17 electrons with spin and two valleys in a two-dimensional parabolic dot

N = 17 electrons with spin and two valleys have H = Σ½(pᵢ² + rᵢ²) + ΣV(rᵢⱼ) on ℝ², in oscillator units, with V = 1/r for each of 136 pair distances r. E is the ground-state energy.

Bounds are rounded outwards (lower ones down, upper ones up). Gaps come from the printed numbers.

Filling shells gives 4 × 1 + 8 × 2 + 5 × 3 = 35 for V = 0, of which 34 is internal. Keeping fractions x of the internal kinetic energy and y of the trap leaves 34√(xy).

Tangent: convexity in r² gives 1/r ≥ 3/(2 × 2.85) − r²/(2 × 2.85³). Over 136 pairs that uses 17 × 1/2.85³ = 0.73437 of the trap, so E ≥ 1 + 34√0.26563 + 204/2.85, at least 90.10.

Pairs: give them 0.7 of the kinetic energy and 0.92 of the trap, as 1.4p²/17 + 0.92r²/34 + 1/r each. Its levels are certified to be at least 0.6484 if even and 0.6609 if odd, and the Young diagram [4⁴,1] allows the most even pairs, (136 − 4)/2 = 66. So E ≥ 1 + 34√(0.3 × 0.08) + 66 × 0.6484 + 70 × 0.6609 ≥ 95.32. Giving them everything, as Hall and Post do, yields 95.36, which is better.

Onsager: centre a countercharge 17 on the centre of mass, ρ = 0, with surface density ∝ √(3.75² − ρ²). In the plane its potential is at least 12.75π(1 − ρ²/28.125)/3.75, and its self-energy is 86.7π/3.75. Spreading each electron on a sphere of radius 3.75/√51 costs at most √51/3.75. As field energy is positive, ΣV + 0.75957 × ½Σρᵢ² ≥ 1 × (108.950 − 32.374) up to rounding, so E ≥ 1 + 34√0.24043 + 76.576, at least 94.24.

From above, average the C(12, 5) determinants of least quanta at internal frequency Ω. By relative quanta q, with 1/r in units of √(πΩ/2):
q | pairs | ⟨1/r⟩ | product
0 | 879/22 | 1 | 39.955
1 | 630/11 | 1/2 | 28.636
2 | 981/44 | 1/2 | 11.148
3 | 325/22 | 3/8 | 5.540
4 | 75/44 | 3/8 | 0.639
The sum is 85.918, so the energy is 1 + 17(Ω + 1/Ω) + 107.682√Ω, and Ω = 0.41 gives E ≤ 118.39.

Relative to the shift 118.39 − 35, the gaps are 34% for the tangent, 28% for pairs and 29% for Onsager, so 95.36 ≤ E ≤ 118.39.

For other N:
N | free | tangent point | tangent bound | radius | Onsager | Ω | upper
8 | 12 | 2.3 | 25.69 | 3.15 | 24.21 | 0.47 | 33.31
16 | 32 | 2.8 | 81.42 | 3.7 | 84.53 | 0.41 | 106.93
18 | 38 | 2.9 | 99.07 | 3.85 | 104.36 | 0.41 | 130.28
34 | 96 | 3.5 | 284.65 | 4.6 | 321.58 | 0.36 | 378.14